Casimir inequalities for a spin-½ Heisenberg strip with four sites, one triangle and two pendant spins per cell

Each cell n ∈ ℤ has spins aₙ, bₙ, cₙ and dₙ of length ½ (ħ = 1), and

H = Σₙ [aₙ·bₙ + aₙ·cₙ + cₙ·aₙ₊₁ + aₙ·aₙ₊₁ + cₙ·dₙ].

Bound the ground-state energy per cell, e, in exact rationals by adding angular momenta.

Bounds and percentage ranges are rounded outwards (lower ends down, upper ends up), but a fraction's decimal after ≈ is rounded to the nearest. The gap and percentages come from the printed bounds.

Averaged over n, let x = ⟨aₙ·bₙ⟩, y = ⟨aₙ·cₙ + cₙ·aₙ₊₁⟩/2, z = ⟨aₙ·aₙ₊₁⟩ and u = ⟨cₙ·dₙ⟩, so that e = x + 2y + z + u. A block here is two groups of spins, with one coupling inside each and one between them. The pairs in a group of total length A add up to [A(A + 1) − Σs(s + 1)]/2, and groups of lengths A ≥ B have a scalar product in [−B(A + 1), AB]. A block's lowest level, averaged over its images under the lattice's symmetries, is a linear inequality on the means, and a linear program combines these.

Single bonds give x ≥ −3/4, y ≥ −3/4, z ≥ −3/4 and u ≥ −3/4, so e ≥ −3/4 − 3/2 − 3/4 − 3/4 = −15/4 = −3.75.

Blocks of three spins:
- (a₁ + c₁ + a₂)² ≥ 3/4 (spin ½ or more) puts its three pairs' sum at or above (3/4 − 3×3/4)/2, so 2y + z ≥ −3/4 (the last optimum had −9/4).
Then e = x + (2y + z) + u ≥ −3/4 − 3/4 − 3/4 = −9/4 = −2.25. An optimal point is x = −3/4, y = −1/4, z = −1/4, u = −3/4. Such blocks of four, five or six gain nothing in x, y, z and u alone.

Bring in the uncoupled p = ⟨aₙ·dₙ + dₙ·aₙ₊₁⟩/2, which must cancel in the end:
- a₁·(b₁ + a₂) ≥ −½×(1 + 1), so x + z ≥ −1.
- With a₁ + d₁ + a₂ of length ½ or 3/2, 3 c₁·(a₁ + d₁ + a₂) + a₁·d₁ + a₁·a₂ + d₁·a₂ is at least −9/4 − 3/4 = −3 or −15/4 + 3/4 = −3, so 6y + z + 3u + 2p ≥ −3.
- With a₁ + a₂ of length 0 or 1, −2 d₁·(a₁ + a₂) + a₁·a₂ is at least 0 − 3/4 = −3/4 or −1 + 1/4 = −3/4, so z − 4p ≥ −3/4.
Then e = (1/2)x + (1/2)(x + z) + (1/3)(6y + z + 3u + 2p) + (1/6)(z − 4p) ≥ −3/8 − 1/2 − 1 − 1/8 = −2. An optimal point is x = −3/4, y = −1/8, z = −1/4, u = −3/4, p = 1/8.

Bring in the uncoupled q = ⟨bₙ·cₙ + cₙ·bₙ₊₁⟩/2, which must cancel in the end:
- With a₁ + c₁ of length 0 or 1, 2 (a₁ + c₁)·(b₁ + d₁ + a₂) + 5 a₁·c₁ is at least 0 − 15/4 = −15/4 or −5 + 5/4 = −15/4, so 2x + 7y + 2z + 2u + 2p + 2q ≥ −15/4.
- With a₁ + b₁ of length 0 or 1, −2 c₁·(a₁ + b₁) + a₁·b₁ is at least 0 − 3/4 = −3/4 or −1 + 1/4 = −3/4, so x − 2y − 2q ≥ −3/4.
- a₂·(a₁ + b₂ + a₃) ≥ −½×(3/2 + 1), so x + 2z ≥ −5/4.
Then e = (6/19)(2x + 7y + 2z + 2u + 2p + 2q) + (6/19)(x − 2y − 2q) + (1/19)(x + 2z) + (4/57)(6y + z + 3u + 2p) + (11/57)(z − 4p) + (3/19)u ≥ −45/38 − 9/38 − 5/76 − 4/19 − 11/76 − 9/76 = −149/76 ≈ −1.9605. An optimal point is x = −53/76, y = −9/76, z = −21/76, u = −3/4, p = 9/76, q = 11/76.

All two-group blocks of up to six among nine consecutive spins (ordered a₁, b₁, c₁, d₁, a₂, …), with 22 unknowns, give e ≥ −39/20 = −1.95 from 7 inequalities, a separate certificate that is not printed. The uncoupled p and q were picked with hindsight, by trying subsets of the means in this program's certificate.

From above, take products of blocks in which two groups at full length are coupled to their least total spin. The projection theorem gives the moments, and a bond between blocks has their product. Periods of 1 and 2 cells were searched.
- Single spins, repeated every cell: point a₁, d₁ up and b₁, c₁ down. Then x = −1/4, y = −1/4, z = 1/4 and u = −1/4, so e ≤ −3/4 = −0.75.
- Pairs, repeated every cell: couple a₁ with b₁ to a singlet, so that ⟨a₁·b₁⟩ = −3/4; likewise c₁ with d₁. Then x = −3/4, y = 0, z = 0 and u = −3/4, so e ≤ −3/2 = −1.5.
- Up to five spins: nothing lower was found.

Numerically, locally translation-invariant density matrices on 11 spins certify e ≥ −1.7471 (1 s for the best cluster tried), and a matrix-product state of bond dimension 32 certifies e ≤ −1.7410 (2 s). The gap between the rational bounds −39/20 (from all two-group blocks) and −3/2 is 0.450, about 26% of |e| ≈ 1.7410. By the numerical bounds, the rational lower bound's own error is 45 to 47% of that gap.

The matrix-product state has x = −0.634, y = −0.146, z = −0.131, u = −0.685, p = 0.115 and q = 0.115 (uncertified). Its excess over −149/76 is the sum of each inequality's slack times its multiplier:

inequality | slack | multiplier | product
2x + 7y + 2z + 2u + 2p + 2q ≥ −15/4 | 0.288 | 6/19 | 0.091
x − 2y − 2q ≥ −3/4 | 0.178 | 6/19 | 0.056
x + 2z ≥ −5/4 | 0.354 | 1/19 | 0.019
6y + z + 3u + 2p ≥ −3 | 0.168 | 4/57 | 0.012
z − 4p ≥ −3/4 | 0.159 | 11/57 | 0.031
u ≥ −3/4 | 0.065 | 3/19 | 0.010

These products, from the rounded means, add up to 0.219.